Three-index conditions on a few orbitals: methylmagnesium chloride (CH₃MgCl) with Mg–Cl at 4.4 Å, (6e, 6o)

The model geometry is C3v, with these bond lengths in Å: Mg–C 2.08; Mg–Cl 2.21; each C–H 1.10. Angles: C–Mg–Cl 180°, H1–C–Mg 111°. From there Mg–Cl is set to 4.4 Å, the pieces moving rigidly. H is the Coulomb Hamiltonian of 6 electrons in the 6 natural orbitals of a ¹A′ CASSCF/def2-SVP solution, with 16 inner orbitals (13 a′, 3 a″) kept full. This finite model is defined by its integrals in double precision, and its lower bounds say nothing about the continuum.

Orbitals (Cs labels; main atomic weights; outer means beyond the valence shells):
1 (a′), 2 (a″): Cl 3p
3 (a′): on Cl; Cl 3p 73%, Cl 3s 15%
4 (a′): partly outer
5 (a′), 6 (a″): outer Cl d

The determinant Φ with occupations |222000⟩ lies at −698.3848 hartree. E is H's lowest singlet eigenvalue, in millihartree (mEh) from there, and −E will be called the correlation energy. On which orbitals must T1 and T2′ be imposed to mend the DQG lower bound?

Energy bounds are rounded outwards (lower ones down, upper ones up). The gaps and percentages that follow come from the printed numbers.

⟨H⟩ is linear in the one- and two-electron density matrices (the moments), so its minimum under conditions that every state obeys is a lower bound, here certified in interval arithmetic. The minimizing moments are called the optimum. With annihilators a, occupations n = a†a and their total N, ⟨B†B⟩ ≥ 0 for any linear combination B of monomials aa (D), a†a† (Q) or a†a (G). For aaa (T1) or a†aa (T2), the three-electron terms cancel in ⟨B†B + BB†⟩ ≥ 0. T2′ is ⟨B†B + CC†⟩ ≥ 0, where C is of type a†aa and B adds single annihilators to it. The moments are spin-invariant, and obey the sum rules ⟨X(N − 6)⟩ = ⟨XS_z⟩ = 0 for X = 1 or a†a.

Full CI (95 ¹A′ functions) gives a state Ψ with the leading weights |222000⟩ 0.980, |220200⟩ 0.0066, |121110⟩ 0.0036, |211101⟩ 0.0036, |112011⟩ 0.0018, |022020⟩ 0.0012 and occupations 1.992, 1.992, 1.976, 0.021, 0.010, 0.010. Ψ proves E ≤ −42.5044 and is numerically exact, so a lower bound's gap to that is its own slack. DQG gives E ≥ −46.08 in 0.05 s, a gap of 3.5756 mEh, or 8.4% of the correlation energy.

Restricted to k orbitals, T1 and T2′ are matrices with one row for each operator, or k(2k² − k + 1) spin-adapted rows. The DQG optimum, with (uncertified) occupations 1.989, 1.989, 1.976, 0.024, 0.011, 0.011, violates them by over 10⁻⁵ on 5 of the 15 pairs, 16 of the 20 triples and 15 of the 15 quadruples of orbitals. An eigenvalue is the least value of a condition's mean square over B with coefficients of norm 1. Each line below adds the conditions on one of the most violated sets to DQG, or on all sets of a size at once, as separate matrices.
orbitals | rows | lowest eigenvalue | E ≥ | DQG gap closed
{3,4} | 14 | −0.00065 | −45.91 | 4.8%
{1,5} | 14 | −0.00062 | −45.96 | 3.4%
{1,5,6} | 48 | −0.0017 | −45.35 | 20%
{2,5,6} | 48 | −0.0017 | −45.35 | 20%
{1,3,5} | 48 | −0.0014 | −45.40 | 19%
{1,3,4,5} | 116 | −0.0033 | −44.73 | 38%
{2,3,4,6} | 116 | −0.0033 | −44.73 | 38%
{1,2,5,6} | 116 | −0.0029 | −44.277 | 50%
{3,4,5,6} | 116 | −0.0020 | −45.11 | 27%
all pairs | 210 | – | −45.50 | 16%
all triples | 960 | – | −44.017 | 58%
all quadruples | 1740 | – | −43.234 | 80%

Now grow the best of those quadruples, 1, 2 [Cl 3p] and 5, 6 [outer Cl d], by adding each time the orbital that exposes the lowest eigenvalue. The DQG optimum violates T1 on the set. Take B₁ = a₅↑a₂↓a₂↑ and B₂ = a₆↓a₂↑a₁↑ (braces are anticommutators).
rounded mean of | Ψ | DQG
{B₁†, B₁} = n₂↑n₂↓n₅↑ + (1−n₂↑)(1−n₂↓)(1−n₅↑) = 1 − n₂↑ − n₂↓ − n₅↑ + n₂↑n₂↓ + n₂↑n₅↑ + n₂↓n₅↑ | 0.0053 | 0.0047
{B₂†, B₂} = n₁↑n₂↑n₆↓ + (1−n₁↑)(1−n₂↑)(1−n₆↓) | 0.0032 | 0.0007
{B₁†, B₂} = −[n₂↑ + (1−n₂↑)]a†₂↓a†₅↑a₆↓a₁↑ = −a†₂↓a†₅↑a₆↓a₁↑ | 0.0030 | 0.0034
In the last column the cross term's size exceeds the Cauchy–Schwarz limit √(0.0047×0.0007) = 0.0018. For B = B₁ − 2B₂, ⟨B†B + BB†⟩ = 0.0047 + 4×0.0007 − 4×0.0034 = −0.0061, against 0.0061 in Ψ.
The DQG optimum violates T2′ on the set. Take B₁ = a†₆↓a₅↓a₂↑ and B₂ = a†₆↓a₆↑a₁↓.
rounded mean of | Ψ | DQG
{B₁†, B₁} = n₂↑n₅↓(1−n₆↓) + (1−n₂↑)(1−n₅↓)n₆↓ = n₆↓ + n₂↑n₅↓ − n₂↑n₆↓ − n₅↓n₆↓ | 0.0052 | 0.0045
{B₂†, B₂} = n₁↓n₆↑(1−n₆↓) + (1−n₁↓)(1−n₆↑)n₆↓ | 0.0025 | 0.0009
{B₁†, B₂} = [(1−n₆↓) + n₆↓]a†₂↑a†₅↓a₆↑a₁↓ = a†₂↑a†₅↓a₆↑a₁↓ | −0.0030 | −0.0034
In the last column the cross term's size exceeds the Cauchy–Schwarz limit √(0.0045×0.0009) = 0.0020. For B = B₁ + 2B₂, ⟨B†B + BB†⟩ = 0.0045 + 4×0.0009 − 4×0.0034 = −0.0055, against 0.0032 in Ψ. With 116 rows on {1,2,5,6} (0.09 s), E ≥ −44.277: 50% of the DQG gap is closed.

Adding orbital 3 or 4 would expose an eigenvalue of −0.00071 or −0.00081, so 4 [partly outer] is next. The previous optimum violates T1 on the enlarged set. Take B₁ = a₄↓a₄↑a₁↑ and B₂ = a₅↓a₅↑a₁↑.
rounded mean of | Ψ | optimum
{B₁†, B₁} = n₁↑n₄↑n₄↓ + (1−n₁↑)(1−n₄↑)(1−n₄↓) = 1 − n₁↑ − n₄↑ − n₄↓ + n₁↑n₄↑ + n₁↑n₄↓ + n₄↑n₄↓ | 0.0090 | 0.0090
{B₂†, B₂} = n₁↑n₅↑n₅↓ + (1−n₁↑)(1−n₅↑)(1−n₅↓) | 0.0010 | 0.0005
{B₁†, B₂} = [n₁↑ + (1−n₁↑)]a†₄↑a†₄↓a₅↓a₅↑ = a†₄↑a†₄↓a₅↓a₅↑ | 0.0028 | 0.0030
In the last column the cross term's size exceeds the Cauchy–Schwarz limit √(0.0090×0.0005) = 0.0021. For B = B₁ − 3B₂, ⟨B†B + BB†⟩ = 0.0090 + 9×0.0005 − 6×0.0030 = −0.0045, against 0.0012 in Ψ.
The previous optimum violates T2′ on the enlarged set. Take B₁ = a†₅↓a₄↑a₁↑ and B₂ = a†₄↓a₅↑a₁↑.
rounded mean of | Ψ | optimum
{B₁†, B₁} = n₁↑n₄↑(1−n₅↓) + (1−n₁↑)(1−n₄↑)n₅↓ = n₅↓ + n₁↑n₄↑ − n₁↑n₅↓ − n₄↑n₅↓ | 0.0099 | 0.0099
{B₂†, B₂} = n₁↑(1−n₄↓)n₅↑ + (1−n₁↑)n₄↓(1−n₅↑) | 0.0010 | 0.0002
{B₁†, B₂} = −[n₁↑ + (1−n₁↑)]a†₄↑a†₄↓a₅↓a₅↑ = −a†₄↑a†₄↓a₅↓a₅↑ | −0.0028 | −0.0030
In the last column the cross term's size exceeds the Cauchy–Schwarz limit √(0.0099×0.0002) = 0.0014. For B = B₁ + 3B₂, ⟨B†B + BB†⟩ = 0.0099 + 9×0.0002 − 6×0.0030 = −0.0063, against 0.0021 in Ψ. With 230 rows on {1,2,4,5,6} (0.2 s), E ≥ −43.599: 69% of the DQG gap is closed.

Orbital 3 [on Cl] comes last. The previous optimum violates T1 on the enlarged set. Take B₁ = a₆↓a₄↑a₂↑, B₂ = a₅↓a₄↑a₁↑ and B₃ = a₄↓a₄↑a₃↑.
rounded mean of | Ψ | optimum
{B₁†, B₁} = n₂↑n₄↑n₆↓ + (1−n₂↑)(1−n₄↑)(1−n₆↓) = 1 − n₂↑ − n₄↑ − n₆↓ + n₂↑n₄↑ + n₂↑n₆↓ + n₄↑n₆↓ | 0.0028 | 0.0029
{B₂†, B₂} = n₁↑n₄↑n₅↓ + (1−n₁↑)(1−n₄↑)(1−n₅↓) | 0.0028 | 0.0029
{B₃†, B₃} = n₃↑n₄↑n₄↓ + (1−n₃↑)(1−n₄↑)(1−n₄↓) | 0.0019 | 0.0011
{B₁†, B₂} = [n₄↑ + (1−n₄↑)]a†₂↑a†₆↓a₅↓a₁↑ = a†₂↑a†₆↓a₅↓a₁↑ | −0.0002 | −0.0004
{B₁†, B₃} = [n₄↑ + (1−n₄↑)]a†₂↑a†₆↓a₄↓a₃↑ = a†₂↑a†₆↓a₄↓a₃↑ | 0.0013 | 0.0019
{B₂†, B₃} = [n₄↑ + (1−n₄↑)]a†₁↑a†₅↓a₄↓a₃↑ = a†₁↑a†₅↓a₄↓a₃↑ | 0.0013 | 0.0019
For B = B₁ + B₂ − 2B₃, the last column gives ⟨B†B + BB†⟩ = 0.0029 + 0.0029 + 4×0.0011 − 2×0.0004 − 4×0.0019 − 4×0.0019 = −0.0058, against 0.0024 in Ψ.
The previous optimum violates T2′ on the enlarged set. Take B₁ = a†₅↓a₅↑a₃↑ and B₂ = a†₄↓a₅↑a₁↑.
rounded mean of | Ψ | optimum
{B₁†, B₁} = n₃↑n₅↑(1−n₅↓) + (1−n₃↑)(1−n₅↑)n₅↓ = n₅↓ + n₃↑n₅↑ − n₃↑n₅↓ − n₅↑n₅↓ | 0.00283 | 0.00271
{B₂†, B₂} = n₁↑(1−n₄↓)n₅↑ + (1−n₁↑)n₄↓(1−n₅↑) | 0.00102 | 0.00084
{B₁†, B₂} = −[n₅↑ + (1−n₅↑)]a†₃↑a†₄↓a₅↓a₁↑ = −a†₃↑a†₄↓a₅↓a₁↑ | −0.00127 | −0.00188
In the last column the cross term's size exceeds the Cauchy–Schwarz limit √(0.00271×0.00084) = 0.00151. For B = B₁ + 2B₂, ⟨B†B + BB†⟩ = 0.00271 + 4×0.00084 − 4×0.00188 = −0.00145, against 0.00183 in Ψ. With 402 rows on {1,2,3,4,5,6} (0.5 s), E ≥ −42.5382: 99.1% of the DQG gap is closed, and 0.0338 mEh (0.080% of the correlation energy) is left.

Leaving one orbital out loses part of the full gain, from DQG to T1 and T2′ on all orbitals:
orbital | occupation in Ψ | E ≥ | share of the full gain lost
1 [Cl 3p] | 1.992 | −43.780 | 35%
2 [Cl 3p] | 1.992 | −43.780 | 35%
3 [on Cl] | 1.976 | −43.599 | 30%
4 [partly outer] | 0.021 | −43.455 | 26%
5 [outer Cl d] | 0.010 | −44.049 | 43%
6 [outer Cl d] | 0.010 | −44.049 | 43%

So 4 of the 6 orbitals, with 29% of the rows, bring 51% of what all 6 gain.